The transverse-field Ising model on a triangular trapezohedron, at Γ = 1.5

With Pauli matrices on 8 sites, H = C − Γ Σ Xᵢ and C = Σ J ZᵢZⱼ over 12 bonds:
J = 2 on 1–6, 2–3, 4–5
J = 1 on 1–7, 2–8, 3–7, 4–8, 5–7, 6–8
J = −1 on 1–2, 3–4, 5–6
Bound the lowest energy E₀.

Bounds are rounded outwards (lower ones down, upper ones up), and the values g(b) are rounded down before they are summed. Errors come from the printed bounds.

C is least, −9, in 8 configurations, such as {1,2,4,7} down, which frustrates 1–7, 3–4, 6–8. So −9 − 8×1.5 = −21 ≤ E₀ ≤ −12, the energy with every X = 1. Give each site half of its bonds' energy, of size at most ½Σ|J|. Xᵢ anticommutes with that, so E₀ ≥ −2×√(1.5² + 1.5²) − 6×√(1.5² + 2²) ≥ −19.243. That ignores frustration. Sharing out only 0.6C, and bounding the rest by C's minimum, E₀ ≥ −0.4×9 − 2×√(1.5² + 0.9²) − 6×√(1.5² + 1.2²) ≥ −18.625.

No off-diagonal element is positive, so E₀ ≥ min Hψ/ψ over configurations, for any ψ > 0 (Barta). Take ψ = r^(C/2) with r = 0.755. If flipping site i raises C by 2bᵢ, then Hψ/ψ = Σ g(bᵢ) with g(b) = −b/2 − 1.5×0.755ᵇ, which is at least −2.488 at b = 4, −2.146 at 3, −1.856 at 2, −1.633 at 1, −1.5 at 0, −1.487 at −1, −1.632 at −2, −1.986 at −3, −2.617 at −4. The worst configuration at each value of C:
C | configurations | down spins of the worst | Hψ/ψ
−9 | 8 | {1,2,4,7} | 2g(4) + 4g(2) + 2g(1) ≥ −15.666
−7 | 18 | {1,2,4} | 2g(4) + 3g(2) + g(1) + g(0) + g(−1) ≥ −15.164
−5 | 30 | {2,4,7} | g(4) + g(3) + 3g(2) + g(1) + 2g(−2) ≥ −15.099
−3 | 42 | {1,2} | 2g(4) + 2g(2) + 2g(−1) + 2g(−2) ≥ −14.926
−1 | 30 | {1,4,7} | g(4) + 2g(2) + g(1) + g(0) + g(−1) + g(−2) + g(−4) ≥ −15.069
1 | 30 | {1,4} | 4g(2) + 2g(−1) + 2g(−4) ≥ −15.632
3 | 42 | {2,4,5,7} | 2g(2) + 2g(1) + 2g(−2) + 2g(−4) ≥ −15.476
5 | 30 | {2,3,5} | g(2) + g(1) + g(0) + g(−1) + 2g(−2) + 2g(−4) ≥ −14.974
7 | 18 | {2,3,7} | g(1) + g(0) + g(−1) + 3g(−2) + 2g(−4) ≥ −14.75
9 | 8 | {2,3} | 2g(−1) + 4g(−2) + 2g(−4) ≥ −14.736
So Barta's bound is E₀ ≥ −15.666.

The eigenvector certifies −14.97424 ≤ E₀ ≤ −14.97423. It has mean X ≈ 0.81, and weight ≈ 0.24 on the 8 minima of C. Optimized Barta and Rayleigh bounds, with sizes counted after symmetry, and errors from that upper end relative to the 2.97423 that it gains below −12:
  log ψ ∝ C (1 parameter): −15.651 (23%) and −14.940 (1.2%)
  a weight per bond (3 parameters): −15.462 (16%) and −14.944 (1.0%)
  + ZᵢZⱼ at distance 2 (5 parameters): −15.296 (11%) and −14.9703 (0.13%)
  + all ZᵢZⱼ (7 parameters): −15.194 (7.4%) and −14.9716 (0.088%)
  + any function of each bᵢ (9 parameters): −15.038 (2.1%) and −14.9739 (0.011%)
Minimizing ⟨H⟩ subject only to ⟨O†O⟩ ≥ 0 needs no enumeration. It gives −15.224 (8.4%; 23 moments) with O spanned by 1 and single Paulis, −15.224 (8.4%; 44 moments) with bond ZZ too and −14.987 (0.43%; 232 moments, 0.2 s) with all bond strings.

The two simple lower bounds at other fields, each retuned, with wC shared out among the sites and the rest bounded by C's minimum:
Γ | w | anticommutation ≥ | r | Barta ≥ | E₀ ≤
0.25 | 0.1 | −10.61 | 0.483 | −9.51 | −9.18
1 | 0.4 | −15.42 | 0.688 | −12.73 | −11.95
3 | 1 | −28.35 | 0.854 | −26.07 | −25.66
10 | 1 | −81.42 | 0.9515 | −80.64 | −80.52